Quantum bond vibrations in a C₁₃H₁₁⁺ skeleton with two seven-membered rings

In a Su–Schrieffer–Heeger model without Coulomb terms, 12 π electrons in all, each of spin ½, move on 13 carbon atoms, bonded along 1–2–3–4–5–6–7–8–2, 4–13–12–11–10–9–5. The one-electron matrix h has −t on each of the 14 bonds, and each t is the coordinate of its own untruncated oscillator, with the potential (t − 1)²/κ and the quantum ω. In units of an unstrained bond's hopping, κ = 1 and ω = 0.1. Enclose the ground energy E, counted from the free oscillators' zero-point energy.

Bounds are rounded outwards (lower ones down, upper ones up), and both terms of a bond's energy are rounded so as to lower it. The tables' gaps come from the printed numbers.

At t = 1, det(x + h) = x(x¹² − 14x¹⁰ + 73x⁸ − 176x⁶ − 4x⁵ + 196x⁴ + 18x³ − 86x² − 16x + 6). The occupied Hückel levels are −2.305, −1.833, −1.529, −1.366, −1.081, −0.195, which before rounding give −16.616. A Lewis structure that doubles 2–8, 3–4, 5–9, 6–7, 10–11, 12–13, at t = 2, gives E ≤ −6·3 = −18.

At any geometry the electrons' energy is at least −tr|X| − μ, with X = h − μ, and tr|X| ≤ tr(A + XA⁻¹X)/2 for every matrix A > 0. That is quadratic in the t's, so H lies above a set of softened harmonic oscillators. For μ = 0 and a diagonal A, each atom adds −A/2. A bond gains −ct², with c the mean of 1/A on its two atoms, and its ground energy is −c/(1 − κc) + (ω/2)(√(1 − κc) − 1).
A = 2.5, as in McClelland's bound, gives E ≥ −13·1.25 − 14(0.6667 + 0.0113) = −25.742. Better, take A = 1.8 on the one atom with one bond, 2.4 on the nine atoms with two bonds and 2.8 on the three atoms with three bonds:
one bond of type 1–3: c = 115/252, 1 − κc = 137/252, energy −0.8395 − 0.0132
six bonds of type 2–2: c = 5/12, 1 − κc = 7/12, energy −0.7143 − 0.0119
six bonds of type 2–3: c = 65/168, 1 − κc = 103/168, energy −0.6311 − 0.0109
one bond of type 3–3: c = 5/14, 1 − κc = 9/14, energy −0.5556 − 0.01
So E ≥ −(1·1.8 + 9·2.4 + 3·2.8)/2 − 1·0.8527 − 6·0.7262 − 6·0.642 − 1·0.5656 = −25.5275.

From above, relaxing the bonds to t = 1 + κp, with p the bond order, moves the levels to −3.58, −2.92, −2.50, −2.17, −1.81, −0.54, at an elastic cost of 5.272. From the unrounded levels, that determinant gives E ≤ −21.781, and mixing in states with one phonon and one electron–hole pair gives E ≤ −21.847 (40 ms). The unrounded levels' HOMO–LUMO gap goes from 0.195 to 0.536. The tables give upper minus lower bound relative to the upper bound's gain over Hückel, here 5.231. The choice A = |X|, with μ at the Fermi level, makes the inequality exact at one geometry. At the relaxed one its diagonal is 1.54, 2.57, 1.89, 2.45, 2.42, 1.94, 2.21, 1.98, 1.97, 2.18, 2.00, 2.18, 1.99. The first two rows are worked above, and the last bound is a separate certificate with a full matrix A.
A | E ≥ | gap
a number | −25.742 | 74%
by number of bonds | −25.5275 | 70%
|X| with every t ≈ 1.59 | no bound: the oscillators are unstable | undefined
|X| at the relaxed geometry | no bound: the oscillators are unstable | undefined
optimized (0.1 s) | −22.235 | 7.4%

The optimized A leaves frequencies of 0.13, 0.19, 0.25, 0.30, 0.39, 0.43, 0.54, 0.61, 0.65, 0.72, 0.74, 0.75, 0.78, 0.80 times ω. Against the determinant it loses 0.454, 26% of that in the potential's minimum and 74% in zero-point energy, while the phonon admixture gains 0.066. Uncertified:
bonds | Hückel p | relaxed t | mean t in the lower bound
1–2 | 0.75 | 1.85 | 1.76
2–3 | 0.47 | 1.37 | 1.43
2–8 | 0.45 | 1.35 | 1.40
3–4 | 0.66 | 1.77 | 1.67
4–5 | 0.41 | 1.33 | 1.39
4–13 | 0.51 | 1.44 | 1.48
5–6 | 0.61 | 1.69 | 1.61
5–9 | 0.55 | 1.52 | 1.53
6–7 | 0.59 | 1.49 | 1.56
7–8 | 0.72 | 1.81 | 1.74
9–10 | 0.66 | 1.67 | 1.66
10–11 | 0.63 | 1.65 | 1.62
11–12 | 0.60 | 1.56 | 1.58
12–13 | 0.69 | 1.75 | 1.70

one change | range of relaxed t | E ≥, relaxed A | E ≥, optimized A | E ≤ | gap
ω = 0.03 | as above | unstable | −21.994 | −21.802 | 3.7%
ω = 0.3 | as above | unstable | −22.842 | −21.957 | 17%
ω = 0.5 | as above | unstable | −23.370 | −22.049 | 24%
ω = 1 | as above | unstable | −24.533 | −22.230 | 41%
κ = 0.1 | 1.04 to 1.08 | −17.193 | −17.189 | −17.134 | 11%
κ = 0.2 | 1.08 to 1.15 | −17.770 | −17.754 | −17.653 | 9.7%
κ = 0.3 | 1.12 to 1.23 | −18.348 | −18.315 | −18.173 | 9.1%
κ = 1.2 | 1.38 to 2.04 | unstable | −23.370 | −22.913 | 7.3%
κ = 1.5 | 1.44 to 2.34 | unstable | −25.093 | −24.526 | 7.2%